What an optimal T2′ certificate looks like

Example 1: H₂N···H···BeH with H1 1.05 Å from N and 1.98 Å from Be (doublet), in cc-pVDZ

The reacting complex H₂N···H···BeH, with H1 1.05 Å from N and 1.98 Å from Be, in a straight line. Its nuclei are fixed at these points, in Å:
H1 −0.072 0.071 0
N −1.122 0.105 0
H3 −1.445 −0.397 0.817
H4 −1.445 −0.397 −0.817
Be 1.907 0.006 0
H6 3.186 −0.036 0
We keep 11 electrons in 46 localized ROHF/cc-pVDZ orbitals of the doublet, and freeze 4 core electrons. Filled in Hartree–Fock: 1 = σ(H1–N), 2 = sp(N), 3 = σ(N–H3), 4 = σ(N–H4), 5 = σ(Be–H6). Half filled: 6 = sp(Be). Empty: 7 = σ*(H1–N), 8 = σ*(N–H3), 9 = σ*(N–H4), 10 = pz(Be), 11 = p(Be), 12 = σ*(Be–H6). Outer (empty, and beyond the valence shells): 13–16 = s, px, py, pz on H1; 17–25 = s, px, py, pz, dxy, dyz, dz², dxz, dx²−y² on N; 26–29 = s, px, py, pz on H3; 30–33 = s, px, py, pz on H4; 34–42 = s, px, py, pz, dxy, dyz, dz², dxz, dx²−y² on Be; 43–46 = s, px, py, pz on H6.

H is the Hamiltonian in these orbitals, defined by its integrals rounded to doubles, and E₀ is its lowest doublet energy, in this finite basis and not the continuum. Energies are in millihartree, measured from the Hartree–Fock energy, rounded to −71.32414 hartree. Hartree–Fock means the solution that our iterations reach, which need not be the lowest. Bounds are proved, rounding errors included, and other numbers are only computed. The bounds are rounded outwards, and the windows between them come from the printed numbers. A solve can stop short of its optimum, usually by under 0.1 millihartree, so two solves of the same program can differ slightly.

A lower bound L comes from a semidefinite program that writes H − L as a sum of squares, plus terms that vanish at this electron number and spin. The P, Q and G conditions supply the squares O†O in which O is a sum of terms a_p a_q (P), of terms a†_p a†_q (Q), or of terms a†_p a_q and a constant (G). The T2′ condition supplies (C + u)†(C + u) + (C + v)(C + v)†, whose three-body parts cancel. Here C is a sum of cubic terms a†_p a_q a_r, and u and v are sums of single annihilators. We take the state with S_z = S, and use the terms of T2′ that change S_z by ½. The dual program minimizes the energy over one- and two-electron density matrices that give the vanishing terms a zero mean and no allowed square a negative one. No real state need have these relaxed density matrices. A square's mean is a quadratic form in its coefficients, so each condition says that this form's matrix has no negative eigenvalue. To write it, we normal-order the terms with respect to Hartree–Fock, and count distinct products of spin-orbital operators as orthonormal.

An upper bound comes from a trial state, for which we try two or more choices of orbitals and starting point, suggested by a rough solve with T2′, and keep the most promising. Apart from the bound, we compute the state's second-order perturbation correction, from a random sample of its terms if there are too many to sum. After the rough solve, each solve starts near the trial state's density matrices or from an earlier solution, so a relaxed value that hardly affects the lower bound can stay too close to the trial state's.

A selected-CI trial state of about 1 million determinants in natural orbitals gives E₀ ≤ −251.2, and second-order perturbation theory would lower its energy by 3.1. P, Q and G give E₀ ≥ −302.6, so the window between the bounds is 51.4 wide. Adding T2′ gives E₀ ≥ −255.8, a window of 4.6.

Where the energy is. The pair energy of two occupied orbitals is the mean of the terms of H that move an electron from each into the empty orbitals.
pair (a selection) | in the trial state | relaxed, with P, Q and G | relaxed, with T2′ too
1,1: σ(H1–N), σ(H1–N) | −22.9 | −30.6 | −23.4
1,2: σ(H1–N), sp(N) | −17.4 | −19.2 | −17.8
2,2: sp(N), sp(N) | −20.0 | −25.9 | −20.6
2,3: sp(N), σ(N–H3) | −18.8 | −21.0 | −19.3
4,4: σ(N–H4), σ(N–H4) | −25.9 | −34.0 | −26.6
5,5: σ(Be–H6), σ(Be–H6) | −27.6 | −29.4 | −28.2

Where the slack is. The certificate isn't unique, since a conserved quantity such as N̂ times an annihilator can be moved between C and u and v. We move all of those out of C, which makes its coefficients traceless. A block's weight is the sum of its squared coefficients, its rank counts its orthogonal squares that weigh over 1 millihartree, and its slack is the mean of its squares in the trial state. The slacks add up to the window, apart from rounding. With T2′, the ranks can depend on how many squares our solver starts with, and need not be what the optimum requires. With P, Q and G alone:
block | rank | weight | slack
same-spin P | 1417 | 110000 | 5.87
opposite-spin P | 1547 | 130000 | 11.76
same-spin Q | 0 | under 1 | 0.00
opposite-spin Q | 10 | 1100 | 2.17
spin-conserving G | 381 | 81000 | 25.14
spin-flip G | 297 | 26000 | 6.39
With T2′:
block | rank | weight | slack
same-spin P | 322 | 17000 | 0.01
opposite-spin P | 336 | 28000 | 0.11
same-spin Q | 0 | under 1 | 0.00
opposite-spin Q | 1 | 8.5 | 0.00
spin-conserving G | 88 | 3200 | 0.34
spin-flip G | 91 | 960 | 0.00
T2′ | 102 | 110000 | 3.99

Dressed annihilators. The Hartree–Fock state is annihilated by a_s if s is empty and by a†_s if s is filled. So call a_s the leading term of s, in u if s is empty and in v if it is filled. Let Z be the Gram matrix of the T2′ squares' coefficients, and let W be its block on the leading terms. Column s of Z W⁻¹ defines a square τ_s with the coefficient 1 on the leading term of s and 0 on the other leading terms. Here W is nearly singular, so in forming the τ_s we don't count the leading terms of 10↑, 11↑ and 6↓. With no repulsion, W could be f − μ on the empty orbitals and μ − f on the filled ones, for the Fock matrix f and a Fermi level μ. The table compares them, for the valence orbitals and one outer orbital of each type. It then gives, in thousandths, the trial state's mean of the leading term's square alone (n_s or 1 − n_s, for one spin), its mean of τ_s, and the mean of τ_s at the relaxed density matrices of P, Q and G, where a negative value is a violation. We start the solver with each W_ss near |f_ss − μ|. We stop it once the bound has settled, so a W_ss that hardly affects the bound can still be well off its optimal value.
orbital (a selection) | f_ss | W_ss | leading term alone | τ_s | τ_s, relaxed
1↑ σ(H1–N) | −770 | 470 | 17.1 | 0.33 | −8.1
1↓ σ(H1–N) | −736 | 396 | 20.7 | 0.42 | −10.7
2↑ sp(N) | −463 | 169 | 17.4 | 0.58 | −0.6
2↓ sp(N) | −457 | 120 | 19.1 | 0.87 | 17.8
3↑ σ(N–H3) | −771 | 480 | 17.5 | 0.30 | −8.1
3↓ σ(N–H3) | −766 | 430 | 17.6 | 0.32 | −7.5
4↑ σ(N–H4) | −771 | 480 | 17.5 | 0.31 | −8.1
4↓ σ(N–H4) | −766 | 430 | 17.6 | 0.33 | −7.5
5↑ σ(Be–H6) | −490 | 270 | 19.9 | 0.24 | −4.1
5↓ σ(Be–H6) | −472 | 208 | 28.7 | 0.35 | −8.0
6↑ sp(Be) | −306 | 102 | 17.0 | 0.59 | 5.9
6↓ sp(Be) | 98 | 13 | 9.8 | – | –
7↑ σ*(H1–N) | 729 | 502 | 13.2 | 0.20 | −4.9
7↓ σ*(H1–N) | 767 | 551 | 10.6 | 0.14 | −2.1
8↑ σ*(N–H3) | 622 | 405 | 12.4 | 0.18 | −1.5
8↓ σ*(N–H3) | 626 | 454 | 12.1 | 0.16 | −1.6
9↑ σ*(N–H4) | 622 | 405 | 12.4 | 0.18 | −1.5
9↓ σ*(N–H4) | 626 | 454 | 12.1 | 0.16 | −1.6
10↑ pz(Be) | 84 | 7 | 6.5 | – | –
10↓ pz(Be) | 129 | 47 | 6.0 | 0.17 | 0.9
11↑ p(Be) | 85 | 8 | 6.8 | – | –
11↓ p(Be) | 131 | 48 | 5.9 | 0.27 | 0.8
12↑ σ*(Be–H6) | 614 | 429 | 8.4 | 0.12 | −1.1
12↓ σ*(Be–H6) | 645 | 459 | 5.6 | 0.07 | −0.3
13↑ outer s(H1) | 778 | 641 | 0.8 | 0.05 | −0.1
14↑ outer px(H1) | 2651 | 2320 | 0.7 | 0.03 | −0.1
17↑ outer s(N) | 1760 | 1520 | 1.7 | 0.04 | −0.2
18↑ outer px(N) | 1253 | 1057 | 2.6 | 0.05 | −0.2
21↑ outer dxy(N) | 2440 | 2157 | 2.4 | 0.04 | −1.0
34↑ outer s(Be) | 315 | 232 | 1.4 | 0.08 | 0.2
35↑ outer px(Be) | 307 | 234 | 1.3 | 0.07 | 0.3
38↑ outer dxy(Be) | 697 | 570 | 1.8 | 0.05 | −0.3

Off the diagonal, for spin up:
orbitals (a selection) | f_st | W_st
3,4 (occupied) | −158 | 134
1,4 (occupied) | −149 | 125
2,3 (occupied) | −107 | 88
1,2 (occupied) | −100 | 84
15,21 (empty) | −397 | −376
16,24 (empty) | −383 | −368
14,25 (empty) | 380 | 368
9,30 (empty) | 343 | 274

Double excitations. If the state has the amplitude t on the excitation i↑ j↓ → a↑ b↓, then to first order τ_a needs the term −t a†_b↓ a_j↓ a_i↑ and τ_i the term t a†_j↓ a_b↓ a_a↑, in order to vanish on it. First-order perturbation theory with the diagonal of f gives t = −(ai|bj)/Δ, where Δ = f_aa + f_bb − f_ii − f_jj. The trial state's counterpart is ⟨a†_a↑ a†_b↓ a_j↓ a_i↑⟩.
i,j → a,b (a selection) | (ai|bj) | Δ | first-order t | trial state | coefficient in τ_a | in τ_i
1,1 → 7,6: σ(H1–N), σ(H1–N) → σ*(H1–N), sp(Be) | 44 | 2333 | −0.019 | −0.026 | 0.025 | −0.029
1,1 → 7,7: σ(H1–N), σ(H1–N) → σ*(H1–N), σ*(H1–N) | 162 | 3002 | −0.054 | −0.069 | 0.071 | −0.061
1,1 → 16,16: σ(H1–N), σ(H1–N) → outer pz(H1), outer pz(H1) | 78 | 5160 | −0.015 | −0.017 | 0.021 | −0.013
1,2 → 7,19: σ(H1–N), sp(N) → σ*(H1–N), outer py(N) | 59 | 3029 | −0.019 | −0.020 | 0.021 | −0.018
1,4 → 7,9: σ(H1–N), σ(N–H4) → σ*(H1–N), σ*(N–H4) | −50 | 2891 | 0.017 | 0.017 | −0.016 | 0.014
2,1 → 19,6: sp(N), σ(H1–N) → outer py(N), sp(Be) | 28 | 2368 | −0.012 | −0.014 | 0.015 | −0.011
2,1 → 19,7: sp(N), σ(H1–N) → outer py(N), σ*(H1–N) | 59 | 3037 | −0.019 | −0.021 | 0.023 | −0.014
2,2 → 8,8: sp(N), sp(N) → σ*(N–H3), σ*(N–H3) | 31 | 2168 | −0.014 | −0.019 | 0.021 | −0.025
2,2 → 17,19: sp(N), sp(N) → outer s(N), outer py(N) | 55 | 3753 | −0.015 | −0.018 | 0.019 | −0.002
2,2 → 19,17: sp(N), sp(N) → outer py(N), outer s(N) | 55 | 3755 | −0.015 | −0.018 | 0.018 | −0.009
2,2 → 19,19: sp(N), sp(N) → outer py(N), outer py(N) | 99 | 3064 | −0.032 | −0.039 | 0.042 | −0.024
3,3 → 8,8: σ(N–H3), σ(N–H3) → σ*(N–H3), σ*(N–H3) | 166 | 2785 | −0.060 | −0.075 | 0.075 | −0.067
4,1 → 9,6: σ(N–H4), σ(H1–N) → σ*(N–H4), sp(Be) | −28 | 2227 | 0.013 | 0.014 | −0.013 | 0.012
4,4 → 31,31: σ(N–H4), σ(N–H4) → outer px(H4), outer px(H4) | 78 | 5339 | −0.015 | −0.017 | 0.021 | −0.012
4,4 → 32,32: σ(N–H4), σ(N–H4) → outer py(H4), outer py(H4) | 77 | 5535 | −0.014 | −0.016 | 0.019 | −0.012
5,5 → 10,10: σ(Be–H6), σ(Be–H6) → pz(Be), pz(Be) | 31 | 1175 | −0.026 | −0.039 | – | −0.038
5,5 → 11,11: σ(Be–H6), σ(Be–H6) → p(Be), p(Be) | 31 | 1178 | −0.026 | −0.038 | – | −0.038
5,5 → 12,6: σ(Be–H6), σ(Be–H6) → σ*(Be–H6), sp(Be) | 35 | 1674 | −0.021 | −0.033 | 0.025 | −0.040
5,5 → 12,12: σ(Be–H6), σ(Be–H6) → σ*(Be–H6), σ*(Be–H6) | 111 | 2221 | −0.050 | −0.064 | 0.063 | −0.061
6,1 → 7,6: sp(Be), σ(H1–N) → σ*(H1–N), sp(Be) | −25 | 1869 | 0.013 | 0.023 | −0.021 | 0.015
6,5 → 10,10: sp(Be), σ(Be–H6) → pz(Be), pz(Be) | 23 | 991 | −0.023 | −0.054 | – | −0.027
6,5 → 11,11: sp(Be), σ(Be–H6) → p(Be), p(Be) | 23 | 994 | −0.023 | −0.051 | – | −0.027
6,5 → 12,6: sp(Be), σ(Be–H6) → σ*(Be–H6), sp(Be) | −15 | 1490 | 0.010 | 0.027 | −0.020 | 0.022
6,5 → 12,12: sp(Be), σ(Be–H6) → σ*(Be–H6), σ*(Be–H6) | −30 | 2037 | 0.015 | 0.023 | −0.024 | 0.027

Other terms. These are the largest coefficients of a†_p↓ a_q↓ a_r↑ in some of the τ_s for spin up. Before each we give the integral (sr|pq), to which its product with a†_s contributes.

τ_8, led by σ*(N–H3):
p,q,r | (sr|pq) | coefficient
8,8,8: σ*(N–H3), σ*(N–H3), σ*(N–H3) | 659 | 0.09
29,29,8: outer pz(H3), outer pz(H3), σ*(N–H3) | 639 | 0.08
27,27,8: outer px(H3), outer px(H3), σ*(N–H3) | 618 | 0.08
28,28,8: outer py(H3), outer py(H3), σ*(N–H3) | 622 | 0.08
8,3,3: σ*(N–H3), σ(N–H3), σ(N–H3) | 166 | 0.07
3,3,8: σ(N–H3), σ(N–H3), σ*(N–H3) | 674 | 0.07
29,29,3: outer pz(H3), outer pz(H3), σ(N–H3) | −90 | −0.07
27,27,3: outer px(H3), outer px(H3), σ(N–H3) | −106 | −0.06

τ_12, led by σ*(Be–H6):
p,q,r | (sr|pq) | coefficient
5,5,6: σ(Be–H6), σ(Be–H6), sp(Be) | 53 | 0.17
44,44,6: outer px(H6), outer px(H6), sp(Be) | 70 | 0.15
43,43,6: outer s(H6), outer s(H6), sp(Be) | 37 | 0.13
12,12,6: σ*(Be–H6), σ*(Be–H6), sp(Be) | 42 | 0.13
45,45,6: outer py(H6), outer py(H6), sp(Be) | 71 | 0.13
46,46,6: outer pz(H6), outer pz(H6), sp(Be) | 71 | 0.13
12,12,12: σ*(Be–H6), σ*(Be–H6), σ*(Be–H6) | 503 | 0.11
5,5,12: σ(Be–H6), σ(Be–H6), σ*(Be–H6) | 511 | 0.10

How the squares rebuild H. The term a†_s↑ a†_p↓ a_q↓ a_r↑ has the coefficient (sr|pq) in H. The T2′ squares supply it through products of a cubic term with a single operator from u or v, which can carry any of the four indices, and through products of two cubic terms. Up to rounding, the parts in each row add up to the integral.
integral (a selection) | value | single s | single r | single p | single q | two cubic terms | P | Q and G
(1,6|7,14) | 48 | 21 | 0 | 1 | 16 | 7 | 1 | 2
(1,7|1,7) | 162 | 28 | 38 | 23 | 40 | 17 | 6 | 10
(1,15|7,15) | 74 | 14 | 25 | 1 | 28 | −2 | 7 | 0
(1,16|7,16) | 74 | 14 | 26 | 1 | 30 | −1 | 5 | 0
(3,8|3,8) | 166 | 31 | 35 | 27 | 38 | 19 | 6 | 9
(6,10|11,39) | 39 | 5 | 1 | 0 | 13 | 2 | 18 | 0
(6,10|40,10) | 43 | 14 | 0 | −1 | 1 | 4 | 22 | 2
(7,14|7,14) | 103 | −1 | 49 | 0 | 39 | −4 | 19 | 1
(8,29|8,29) | 95 | −1 | 40 | −1 | 41 | −3 | 19 | 1

Example 2: HS···H···BeH with H1 1.37 Å from S and 1.98 Å from Be (doublet), in def2-SVP

The definitions and methods carry over from above, with every symbol now referring to this example.

The reacting complex HS···H···BeH, with H1 1.37 Å from S and 1.98 Å from Be, in a straight line. Its nuclei are fixed at these points, in Å:
H1 −0.047 0.53 0
S −0.075 −0.84 0
H3 1.25 −0.921 0
Be −0.007 2.51 0
H5 0.019 3.789 0
We keep 11 electrons in 36 localized ROHF/def2-SVP orbitals of the doublet, and freeze 12 core electrons. Filled in Hartree–Fock: 1 = σ(H1–S), 2 = sp(S), 3 = pz(S), 4 = σ(S–H3), 5 = σ(Be–H5). Half filled: 6 = sp(Be). Empty: 7 = σ*(H1–S), 8 = σ*(S–H3), 9 = p(Be), 10 = pz(Be), 11 = σ*(Be–H5). Outer (empty, and beyond the valence shells): 12–15 = s, px, py, pz on H1; 16–24 = s, px, py, pz, dxy, dyz, dz², dxz, dx²−y² on S; 25–28 = s, px, py, pz on H3; 29–32 = s, px, py, pz on Be; 33–36 = s, px, py, pz on H5.

Energies are in millihartree, measured from the Hartree–Fock energy, rounded to −413.68303 hartree.

A selected-CI trial state of about 1.9 million determinants in localized orbitals gives E₀ ≤ −208.3, and second-order perturbation theory would lower its energy by 0.82. P, Q and G give E₀ ≥ −258.4, so the window between the bounds is 50.1 wide. Adding T2′ gives E₀ ≥ −210.6, a window of 2.3.

Where the energy is.
pair (a selection) | in the trial state | relaxed, with P, Q and G | relaxed, with T2′ too
1,1: σ(H1–S), σ(H1–S) | −21.6 | −28.1 | −21.9
1,2: σ(H1–S), sp(S) | −8.1 | −9.8 | −8.2
1,3: σ(H1–S), pz(S) | −13.3 | −15.9 | −13.5
1,4: σ(H1–S), σ(S–H3) | −7.5 | −9.9 | −7.7
2,2: sp(S), sp(S) | −17.4 | −25.6 | −17.6
2,3: sp(S), pz(S) | −18.6 | −22.8 | −18.9
2,4: sp(S), σ(S–H3) | −8.6 | −10.4 | −8.8
3,3: pz(S), pz(S) | −16.5 | −19.1 | −16.7
3,4: pz(S), σ(S–H3) | −14.6 | −17.8 | −14.8
4,4: σ(S–H3), σ(S–H3) | −25.0 | −31.9 | −25.2
5,5: σ(Be–H5), σ(Be–H5) | −24.4 | −25.8 | −24.5

Where the slack is. With P, Q and G alone:
block | rank | weight | slack
same-spin P | 767 | 56000 | 5.48
opposite-spin P | 851 | 68000 | 11.24
same-spin Q | 0 | under 1 | 0.00
opposite-spin Q | 10 | 1000 | 2.71
spin-conserving G | 265 | 48000 | 23.72
spin-flip G | 205 | 16000 | 6.76
With T2′:
block | rank | weight | slack
same-spin P | 311 | 13000 | 0.01
opposite-spin P | 263 | 20000 | 0.04
same-spin Q | 0 | under 1 | 0.00
opposite-spin Q | 1 | 38 | 0.01
spin-conserving G | 25 | 2200 | 0.25
spin-flip G | 21 | 160 | 0.00
T2′ | 84 | 64000 | 1.80

Dressed annihilators. Here W is nearly singular, so in forming the τ_s we don't count the leading terms of 9↑, 10↑ and 6↓.
orbital (a selection) | f_ss | W_ss | leading term alone | τ_s | τ_s, relaxed
1↑ σ(H1–S) | −701 | 426 | 19.7 | 0.24 | −10.2
1↓ σ(H1–S) | −665 | 347 | 22.9 | 0.31 | −14.4
2↑ sp(S) | −663 | 389 | 19.1 | 0.28 | −10.9
2↓ sp(S) | −651 | 328 | 21.4 | 0.39 | −13.6
3↑ pz(S) | −370 | 133 | 21.0 | 0.46 | −3.0
3↓ pz(S) | −366 | 77 | 21.0 | 0.66 | 21.9
4↑ σ(S–H3) | −693 | 425 | 20.1 | 0.22 | −10.5
4↓ σ(S–H3) | −689 | 372 | 20.2 | 0.25 | −10.7
5↑ σ(Be–H5) | −493 | 275 | 16.5 | 0.09 | −3.9
5↓ σ(Be–H5) | −477 | 209 | 26.5 | 0.14 | −8.7
6↑ sp(Be) | −305 | 112 | 19.1 | 0.42 | 4.1
6↓ sp(Be) | 80 | 15 | 10.4 | – | –
7↑ σ*(H1–S) | 457 | 282 | 17.8 | 0.23 | −7.9
7↓ σ*(H1–S) | 495 | 337 | 14.0 | 0.13 | −2.5
8↑ σ*(S–H3) | 389 | 216 | 16.5 | 0.25 | −2.1
8↓ σ*(S–H3) | 393 | 267 | 16.3 | 0.17 | −2.6
9↑ p(Be) | 75 | 8 | 6.1 | – | –
9↓ p(Be) | 119 | 59 | 5.8 | 0.06 | 0.5
10↑ pz(Be) | 77 | 8 | 6.4 | – | –
10↓ pz(Be) | 120 | 59 | 6.0 | 0.10 | 0.4
11↑ σ*(Be–H5) | 601 | 443 | 9.1 | 0.07 | −0.8
11↓ σ*(Be–H5) | 629 | 464 | 6.1 | 0.03 | −0.3
12↑ outer s(H1) | 874 | 715 | 1.0 | 0.03 | −0.1
13↑ outer px(H1) | 1731 | 1486 | 1.0 | 0.01 | −0.3
16↑ outer s(S) | 749 | 590 | 3.2 | 0.04 | −0.6
17↑ outer px(S) | 1019 | 835 | 2.2 | 0.03 | −0.3
20↑ outer dxy(S) | 1033 | 819 | 5.4 | 0.06 | −2.5
29↑ outer s(Be) | 207 | 151 | 1.6 | 0.08 | 0.7
30↑ outer px(Be) | 309 | 229 | 0.1 | 0.01 | 0.0

Off the diagonal, for spin up:
orbitals (a selection) | f_st | W_st
2,4 (occupied) | −167 | 140
1,2 (occupied) | −152 | 126
1,4 (occupied) | −106 | 89
1,6 (occupied) | −38 | 42
24,26 (empty) | 396 | 384
14,24 (empty) | −379 | −358
20,27 (empty) | −319 | −295
23,28 (empty) | −316 | −289

Double excitations.
i,j → a,b (a selection) | (ai|bj) | Δ | first-order t | trial state | coefficient in τ_a | in τ_i
1,1 → 7,7: σ(H1–S), σ(H1–S) → σ*(H1–S), σ*(H1–S) | 128 | 2318 | −0.055 | −0.075 | 0.083 | −0.072
2,2 → 7,7: sp(S), sp(S) → σ*(H1–S), σ*(H1–S) | 36 | 2266 | −0.016 | −0.025 | 0.025 | −0.029
2,2 → 20,20: sp(S), sp(S) → outer dxy(S), outer dxy(S) | 64 | 3391 | −0.019 | −0.024 | 0.025 | −0.020
3,3 → 19,19: pz(S), pz(S) → outer pz(S), outer pz(S) | 80 | 2650 | −0.030 | −0.034 | 0.035 | −0.017
3,3 → 21,21: pz(S), pz(S) → outer dyz(S), outer dyz(S) | 80 | 2705 | −0.030 | −0.035 | 0.037 | −0.027
3,3 → 22,22: pz(S), pz(S) → outer dz²(S), outer dz²(S) | 93 | 3065 | −0.030 | −0.042 | 0.043 | −0.033
3,3 → 23,23: pz(S), pz(S) → outer dxz(S), outer dxz(S) | 80 | 2721 | −0.029 | −0.035 | 0.037 | −0.025
4,4 → 8,8: σ(S–H3), σ(S–H3) → σ*(S–H3), σ*(S–H3) | 130 | 2164 | −0.060 | −0.082 | 0.082 | −0.079
5,5 → 9,9: σ(Be–H5), σ(Be–H5) → p(Be), p(Be) | 31 | 1164 | −0.027 | −0.037 | – | −0.036
5,5 → 10,10: σ(Be–H5), σ(Be–H5) → pz(Be), pz(Be) | 31 | 1167 | −0.027 | −0.037 | – | −0.036
5,5 → 11,6: σ(Be–H5), σ(Be–H5) → σ*(Be–H5), sp(Be) | 34 | 1651 | −0.021 | −0.034 | 0.026 | −0.037
5,5 → 11,11: σ(Be–H5), σ(Be–H5) → σ*(Be–H5), σ*(Be–H5) | 113 | 2200 | −0.051 | −0.069 | 0.067 | −0.059
6,1 → 7,6: sp(Be), σ(H1–S) → σ*(H1–S), sp(Be) | −26 | 1507 | 0.017 | 0.035 | −0.031 | 0.026
6,5 → 9,9: sp(Be), σ(Be–H5) → p(Be), p(Be) | 23 | 976 | −0.024 | −0.059 | – | −0.029
6,5 → 10,10: sp(Be), σ(Be–H5) → pz(Be), pz(Be) | 23 | 979 | −0.023 | −0.058 | – | −0.030
6,5 → 11,6: sp(Be), σ(Be–H5) → σ*(Be–H5), sp(Be) | −13 | 1463 | 0.009 | 0.026 | −0.016 | 0.017
6,5 → 11,11: sp(Be), σ(Be–H5) → σ*(Be–H5), σ*(Be–H5) | −29 | 2012 | 0.014 | 0.024 | −0.025 | 0.019

Other terms.

τ_1, led by σ(H1–S):
p,q,r | (sr|pq) | coefficient
13,13,1: outer px(H1), outer px(H1), σ(H1–S) | 617 | −0.18
15,15,1: outer pz(H1), outer pz(H1), σ(H1–S) | 616 | −0.17
14,14,1: outer py(H1), outer py(H1), σ(H1–S) | 621 | −0.17
13,13,7: outer px(H1), outer px(H1), σ*(H1–S) | 185 | −0.14
15,15,7: outer pz(H1), outer pz(H1), σ*(H1–S) | 184 | −0.14
14,14,7: outer py(H1), outer py(H1), σ*(H1–S) | 168 | −0.11
7,7,1: σ*(H1–S), σ*(H1–S), σ(H1–S) | 537 | −0.09
13,7,13: outer px(H1), σ*(H1–S), outer px(H1) | 77 | −0.09

τ_4, led by σ(S–H3):
p,q,r | (sr|pq) | coefficient
27,27,4: outer py(H3), outer py(H3), σ(S–H3) | 630 | −0.22
28,28,4: outer pz(H3), outer pz(H3), σ(S–H3) | 630 | −0.20
26,26,4: outer px(H3), outer px(H3), σ(S–H3) | 639 | −0.20
27,27,8: outer py(H3), outer py(H3), σ*(S–H3) | −157 | 0.14
28,28,8: outer pz(H3), outer pz(H3), σ*(S–H3) | −156 | 0.14
26,26,8: outer px(H3), outer px(H3), σ*(S–H3) | −144 | 0.12
27,4,27: outer py(H3), σ(S–H3), outer py(H3) | 91 | −0.10
25,25,8: outer s(H3), outer s(H3), σ*(S–H3) | −95 | 0.10

τ_6, led by sp(Be):
p,q,r | (sr|pq) | coefficient
9,9,6: p(Be), p(Be), sp(Be) | 324 | −0.37
10,10,6: pz(Be), pz(Be), sp(Be) | 324 | −0.36
5,5,6: σ(Be–H5), σ(Be–H5), sp(Be) | 268 | −0.34
11,11,6: σ*(Be–H5), σ*(Be–H5), sp(Be) | 291 | −0.32
36,5,36: outer pz(H5), σ(Be–H5), outer pz(H5) | −26 | 0.32
34,5,34: outer px(H5), σ(Be–H5), outer px(H5) | −26 | 0.32
35,35,6: outer py(H5), outer py(H5), sp(Be) | 265 | −0.31
6,6,6: sp(Be), sp(Be), sp(Be) | 386 | −0.27

τ_7, led by σ*(H1–S):
p,q,r | (sr|pq) | coefficient
35,35,6: outer py(H5), outer py(H5), sp(Be) | −44 | −0.26
5,5,6: σ(Be–H5), σ(Be–H5), sp(Be) | −45 | −0.26
11,11,6: σ*(Be–H5), σ*(Be–H5), sp(Be) | −46 | −0.25
36,36,6: outer pz(H5), outer pz(H5), sp(Be) | −40 | −0.22
34,34,6: outer px(H5), outer px(H5), sp(Be) | −40 | −0.22
33,33,6: outer s(H5), outer s(H5), sp(Be) | −27 | −0.22
9,9,6: p(Be), p(Be), sp(Be) | −52 | −0.20
10,10,6: pz(Be), pz(Be), sp(Be) | −52 | −0.19

How the squares rebuild H.
integral (a selection) | value | single s | single r | single p | single q | two cubic terms | P | Q and G
(1,7|1,7) | 128 | 28 | 25 | 23 | 27 | 12 | 7 | 6
(1,13|7,13) | 77 | 12 | 26 | 1 | 31 | −2 | 10 | 0
(1,15|7,15) | 77 | 12 | 26 | 1 | 28 | −3 | 11 | 0
(2,3|2,3) | 79 | 30 | 4 | 28 | 3 | 1 | 1 | 10
(2,3|8,23) | 44 | 22 | 3 | 0 | 10 | 7 | 0 | 2
(2,3|22,3) | 73 | 3 | 7 | 46 | 2 | 7 | 0 | 7
(4,8|4,8) | 130 | 31 | 22 | 27 | 26 | 12 | 8 | 6
(7,14|7,14) | 81 | 0 | 36 | 1 | 25 | −5 | 24 | 0
(8,26|8,26) | 84 | 0 | 35 | 0 | 36 | −2 | 15 | 0